The third electron miniband of a nonpolar ZnO/MgZnO superlattice with eight layers in 9.4 nm

At zero in-plane momentum, an electron's envelope u(z) has H = −(d/dz) p (d/dz) + V, with p = (38.1/m) meV nm² for a relative mass m. These model layers repeat without end:

layer | material | d (nm) | V (meV) | m
1 | Mg0.3Zn0.7O | 0.5 | 420 | 0.3
2 | ZnO | 1.5 | 0 | 0.24
3 | Mg0.3Zn0.7O | 1.2 | 420 | 0.3
4 | ZnO | 1.2 | 0 | 0.24
5 | Mg0.3Zn0.7O | 1 | 420 | 0.3
6 | Mg0.1Zn0.9O | 1.5 | 140 | 0.26
7 | Mg0.3Zn0.7O | 1 | 420 | 0.3
8 | ZnO | 1.5 | 0 | 0.24

Enclose miniband 3 for all Bloch vectors, in meV.

All bounds are rounded outwards (lower ones down, upper ones up). Widths, gaps and percentages come from the printed bounds.

A free (Neumann) cut lets u jump, so it can only lower the levels. A hard (Dirichlet) one forces u = 0, and can only raise them. Neither leaves any dependence on the Bloch vector. Cutting all eight interfaces leaves boxes with levels V + p(jπ/d)², from j = 0 if free and j = 1 if hard. Here p ≈ 127.00, 158.75, 127.00, 158.75, 127.00, 146.538, 127.00, 158.75 and pπ²/d² ≈ 5013.8, 696.36, 870.44, 1088.1, 1253.4, 642.79, 1253.4, 696.36. Rounded outwards, the free levels start 0, 0, 0, 140 and the hard ones 697, 697, 783, 1089.

Cutting through the middles of layers 1, 3, 5 and 7 leaves four wells.

between layers | lowest free levels ≥ | lowest hard levels ≤
1 and 3 | 117.7, 539.9 | 287.5, 1152.0
3 and 5 | 167.8, 615.1 | 314.1, 1256.8
5 and 7 | 235.9 | 376.2
7 and 1 | 112.9, 550.2 | 301.5, 1220.2

Sorted, these put miniband 3 in [167.8, 314.1] and miniband 4 above 235.9, which doesn't separate them.

Each level is certified by a count. A layer's solution with end values u and w gives ⟨H − E⟩ = a(u² + w²) − 2buw, where q = √(|E − V|/p), a = pq cot qd and b = pq/sin qd (hyperbolic if E < V). Adding these forms gives an exact Schur complement, a cyclic matrix in which neighbouring interfaces couple by −b (the last by +b if u is antiperiodic). So the levels below E number Σ ⌊qd/π⌋, over layers with E > V, plus that matrix's negative pivots (Wittrick–Williams).

By Floquet theory the bottom of miniband 3 is the third periodic level. At E = 238.3, with p and q unrounded in the later columns:

layer | E − V | q | qd | a | b
1 | −181.7 | 1.1961 | 0.598 | 283.585 | 239.467
2 | 238.3 | 1.2252 | 1.838 | −53.201 | 201.644
3 | −181.7 | 1.1961 | 1.435 | 170.156 | 76.662
4 | 238.3 | 1.2252 | 1.470 | 19.626 | 195.487
5 | −181.7 | 1.1961 | 1.196 | 182.479 | 101.106
6 | 98.3 | 0.8190 | 1.229 | 42.759 | 127.409
7 | −181.7 | 1.1961 | 1.196 | 182.479 | 101.106
8 | 238.3 | 1.2252 | 1.838 | −53.201 | 201.644

From the interface before layer 1, the diagonal is 230.384, 230.384, 116.955, 189.782, 202.105, 225.238, 225.238, 129.278 and the corner entry −201.644. These rounded entries have pivots 230, −18.5, 2312, 187, −2.0, 5356, 222, 0.18, of the same signs as the exact ones, so the count is 0 + 2 = 2 and the bottom is above 238.3.

The top of miniband 3 is the third antiperiodic level. At E = 261.7:

layer | E − V | q | qd | a | b
1 | −158.3 | 1.1164 | 0.558 | 279.851 | 241.273
2 | 261.7 | 1.2839 | 1.926 | −75.586 | 217.389
3 | −158.3 | 1.1164 | 1.340 | 162.675 | 79.743
4 | 261.7 | 1.2839 | 1.541 | 6.130 | 203.918
5 | −158.3 | 1.1164 | 1.116 | 175.845 | 104.006
6 | 121.7 | 0.9113 | 1.367 | 27.602 | 136.366
7 | −158.3 | 1.1164 | 1.116 | 175.845 | 104.006
8 | 261.7 | 1.2839 | 1.926 | −75.586 | 217.389

From the interface before layer 1, the diagonal is 204.265, 204.265, 87.089, 168.805, 181.975, 203.447, 203.447, 100.259 and the corner entry 217.389. These rounded entries have pivots 204, −80.7, 673, 159, −79.0, 340, 149, −0.11, of the same signs as the exact ones, so the count is 0 + 3 = 3 and the top is below 261.7.

Bisecting on the same count gives the levels for each choice of cut:

cut at | bottom ≥ | top ≤ | excess over the last row's width | time
every interface | 0 | 783 | 3250% | –
every barrier | 167.8 | 314.1 | 526% | 0.3 s
middle of layer 1 only | 216.8 | 267.1 | 115% | 69 ms on average
middle of layer 2 only | 231.7 | 315.5 | 259% | –
middle of layer 3 only | 224.4 | 262.6 | 63% | –
middle of layer 4 only | 210.3 | 305.4 | 307% | –
middle of layer 5 only | 237.6 | 284.5 | 101% | –
middle of layer 6 only | 237.78 | 261.71 | 2.4% | –
middle of layer 7 only | 237.9 | 280.2 | 81% | –
middle of layer 8 only | 210.5 | 306.3 | 310% | –
no cut | 238.32 | 261.69 | – | 60 ms

The free cut in layer 1 loses about 22 at the bottom. Adding γu² just after it and subtracting γu² just before it changes nothing in the uncut crystal, but makes the bound 234.56 at γ = 490, 238.32 at γ = 980 and 235.99 at γ = 2000 meV nm. These γ are chosen from the uncut crystal's edge state, as about half, once and twice its p(du/dz)/u ≈ 978 there.

With no cut, the bottom is also at most 238.33 and the top at least 261.68, so the width lies in [23.35, 23.37]. Miniband 2 ends in [210.37, 210.38], so the gap below lies in [27.94, 27.96]. Miniband 4 starts in [316.07, 316.08], so the gap above lies in [54.38, 54.40].